A one-dimensional cluster A₂BC with contact forces

The real line holds two bosons A of mass 3, one particle B of mass 1 and one particle C of mass 2. H = Σpᵢ²/2mᵢ + Σgᵢⱼδ(xᵢ − xⱼ) over six pairs (ħ = 1), where g(AA) = −2, g(AB) = −3, g(AC) = 0 and g(BC) = −1. Is A₂BC stable, and where is the bottom E of its spectrum?

Decimal bounds, including those on the margin of stability, are rounded outwards (lower ones down, upper ones up). Percentages come from the printed bounds.

A pair of reduced mass μ has the cusp exp(−κ|x|), with κ = −μg: κ(AA) = 2 × 3/2 = 3, κ(AB) = 3 × 3/4 = 9/4, κ(AC) = 0 × 6/5 = 0 and κ(BC) = 1 × 2/3 = 2/3. So A₂ is bound at −½ × 3 × 2 = −3, AB is bound at −½ × 9/4 × 3 = −27/8 and BC is bound at −½ × 2/3 × 1 = −1/3.

Hall–Post: the internal kinetic energy is the sum of the pairs' relative ones with weights (mᵢ + mⱼ)/9, and each weight divides that pair's energy. That gives E ≥ −3/(2/3) − 2 × (27/8)/(4/9) − (1/3)/(1/3) = −331/16 = −20.6875.

Barta: E is at least the least Hψ/ψ of any positive ψ. The product ψ of the six cusps cancels every δ, and decays in each gap at the rate a = Σκ of the pairs spanning it. With vᵢ = −∂ᵢ ln ψ/mᵢ, the six orderings up to reflection have
ordering | a | v | Hψ/ψ = −Σ½mv² | probability
AABC | 21/4, 9/2, 2/3 | −7/4, 1/4, 23/6, 1/3 | −147/32 − 3/32 − 529/72 − 1/9 = −583/48 | 0.3500
AACB | 21/4, 9/2, 31/6 | −7/4, 1/4, −1/3, 31/6 | −147/32 − 3/32 − 1/9 − 961/72 = −871/48 | 0.0452
ABAC | 21/4, 71/12, 2/3 | −7/4, −2/3, 7/4, 1/3 | −147/32 − 2/9 − 147/32 − 1/9 = −457/48 | 0.2662
ABCA | 21/4, 71/12, 21/4 | −7/4, −2/3, 1/3, 7/4 | −147/32 − 2/9 − 1/9 − 147/32 = −457/48 | 0.0338
ACAB | 21/4, 71/12, 31/6 | −7/4, −1/3, 1/4, 31/6 | −147/32 − 1/9 − 3/32 − 961/72 = −871/48 | 0.0343
BAAC | 31/6, 71/12, 2/3 | −31/6, −1/4, 7/4, 1/3 | −961/72 − 3/32 − 147/32 − 1/9 = −871/48 | 0.2705
The least value, in AACB, ACAB and BAAC, proves E ≥ −871/48 ≥ −18.1459. The probabilities go as 1/Πa, and averaging with their unrounded values gives E ≤ −323/24 ≤ −13.4583.

The v need not be a gradient. Squaring ∂ᵢ + mᵢvᵢ proves E ≥ −max Σ½mv² whenever the separation speeds of two neighbours, before and after their exchange, add up to at least −2g: 4 for AA, 6 for AB, 0 for AC and 2 for BC. The optimum rounds to this, with v reversed and negated in mirror images.
ordering | v | Σ½mv²
AABC | −1.96, 0.04, 3.82, 0.95 | 13.9635
AACB | −1.58, 0.42, −0.45, 4.42 | 13.9799
ABAC | −2.28, −0.27, 1.95, 0.65 | 13.9603
ABCA | −2.28, −0.35, 0.65, 1.95 | 13.9851
ACAB | −1.55, −0.49, 0.38, 4.45 | 13.9617
BAAC | −4.42, −0.43, 1.57, 0.51 | 14.003
In BAAC, for instance, BA has 3.99 + 2.01 = 6 with ABAC, AA has 2 × 2 = 4 and AC has −1.06 + 1.06 = 0 with BACA. Hence E ≥ −14.003.

For an upper bound, let the rate in a gap depend freely on the two groups that it separates: a = 5.8 for A–ABC, 4.6 for B–A₂C, 1.2 for C–A₂B, 5.1 for A₂–BC and 6.2 for AB–AC.
ordering | probability, rounded to sum to 1 | v | Σ½mv² | contacts Σga
AABC | 0.2853 | −29/15, 7/30, 3.9, 0.6 | 13.65 | −11.6 − 15.3 − 1.2 = −28.1
AACB | 0.0744 | −29/15, 7/30, 0.25, 4.6 | 16.33 | −11.6 − 4.6 = −16.2
ABAC | 0.2347 | −29/15, −0.4, 5/3, 0.6 | 10.21 | −17.4 − 18.6 = −36
ABCA | 0.0485 | −29/15, −0.4, 0.2, 29/15 | 11.33 | −17.4 − 6.2 = −23.6
ACAB | 0.0612 | −29/15, −0.2, 8/15, 4.6 | 16.65 | −13.8
BAAC | 0.2959 | −4.6, −8/15, 5/3, 0.6 | 15.53 | −13.8 − 12.4 = −26.2
The unrounded entries give E ≤ −13.7395, and sums of 3, 8 and 24 such functions, with identical particles told apart and then symmetrized, give −13.7655, −13.7949 and −13.8051 (0.91 s).

Against E ≤ −13.8051, relative gaps are 50% for Hall–Post, 31% for Barta and 1.3% for the unrounded v, whose bound is −13.9780 (10 ms). Uncertified, the optimum's multipliers (and the trial state) give probability 0.317 (0.301) to BAAC, 0.254 (0.278) to AABC and 0.204 (0.224) to ABAC, the trial state's three likeliest orderings, while ⟨δ⟩ is 3.83 (3.92) for AA, 3.17 (3.12) for AB, 0.97 (1.02) for AC and 1.30 (1.08) for BC.

The same bound on the fragments gives thresholds of at least −13.2751 for C + A₂B, at least −3.9627 for A + ABC, −27/8 for AB + AC, −10/3 for A₂ + BC and at least −3.0001 for B + A₂C. So A₂BC is stable, by at least 0.5300, or about 3.8% of |E|.